A Delsarte–Yudin test of the axes through an eigenspace embedding of the point graph of a generalized hexagon of order (1, 4) as a ground state of −ln r on ℝP¹⁹

N = 42 undirected axes in ℝ²⁰ act as classical particles. Two at an angle θ have the distance r = sin θ. The energy E sums −ln r over all 861 pairs, and E₀ is its minimum. The candidate is the axes through the vertices of the point graph of a generalized hexagon of order (1, 4), which is distance-regular with intersection array {5, 4, 4; 1, 1, 5}, projected on the eigenspace −2 of its adjacency matrix and normalized.

Bounds are rounded outwards (lower ones down, upper ones up). Unlike other decimals, differences from a bound (also as percentages) use its printed value.

A vertex has 5, 20, 16 others at graph distances 1, 2, 3. The eigenvalue equation for the inner products t_i at distance i reads 5t₁ = −2, 1 + 4t₂ = −2t₁, t₁ + 4t₃ = −2t₂, so they are −2/5, −1/20, 1/8. Their squares sum to 21/10 over all vertices, which confirms the dimension 42/(21/10) = 20. For axes these inner products are squared.

With t = cos²θ, a pair has f(t) = −½ ln(1 − t). The zonal polynomials of ℝP¹⁹ are P₁ = (20t − 1)/19, P₂ = (176t² − 44t + 1)/133, P₃ = (5824t³ − 3120t² + 360t − 5)/3059, P₄ = (6656t⁴ − 5824t³ + 1456t² − 104t + 1)/2185, P₅ = (34816t⁵ − 43520t⁴ + 17920t³ − 2800t² + 140t − 1)/6555, … Decimals are calculated from unrounded values, and then rounded.
t | partners n | f | P₁ | P₂ | P₃ | P₄ | P₅
1/400 | 20 | 0.0012516 | −1/20 | 67/10000 | −0.0013467 | 0.00034280 | −0.00010179
1/64 | 16 | 0.0078742 | −11/304 | 13/4864 | −67/1789952 | −0.00013334 | 8.6911×10⁻⁵
4/25 | 5 | 0.087177 | 11/95 | −137/11875 | −7627/6828125 | 0.00097967 | −0.00026701
So E/N = ½ Σ n f = 0.29345. The candidate's structure factors S_k = 1 + Σ n P_k are S₁ = 0, S₂ = 1701/1520, S₃ = 0.96688, S₄ = 1.0096, S₅ = 0.99802, so it's a 1-design. Any configuration's S_k are sums of squares, and for h = Σ c_k P_k,
2E/N = 42c₀ − h(1) + Σ n (f − h) + Σ_(k≥1) c_k S_k.
A bound needs h ≤ f and c₁, c₂, … ≥ 0.

Interpolating f at its own 1/400, 1/400, 1/64, 1/64, 4/25, 4/25 gives Newton coefficients 0.0012516, 0.50125, 0.25348, 0.17129, 0.14775, 0.13755, and h = 0.027005 + 0.54974 P₁ + 0.29143 P₂ + 0.18493 P₃ + 0.096083 P₄ + 0.025897 P₅. It proves E₀/N ≥ −0.0205, and misses the candidate by (c₂S₂ + c₃S₃ + c₄S₄ + c₅S₅)/2 ≈ 0.314.

With S₁ = 0 the 41 partners have the mean t = 11/410, so Jensen's inequality suggests a tangent nearby. At t = 1/30, f = 0.016951 and f′ = 0.51724, so the tangent is h = 0.025571 + 0.49138 P₁. The slack f − h = (t − 1/30)² f⁽²⁾(ξ)/2 is nonnegative, like every derivative of f. Hence E₀/N ≥ (42c₀ − h(1))/2 ≈ (42 × 0.025571 − 0.51695)/2, and
0.2785 ≤ E₀/N ≤ 0.2935.

These bounds differ by 0.0150, which is 5.8% of the 0.260 saved over random positions. Of the slack, 16.7% comes from t = 1/400, 4.4% from t = 1/64 and 78.9% from t = 4/25. The candidate is not a ground state: numerical descent reaches a verified E/N ≤ 0.2792, which is below the candidate's E/N by 0.0143, or 95% of the gap. So 0.2785 ≤ E₀/N ≤ 0.2792.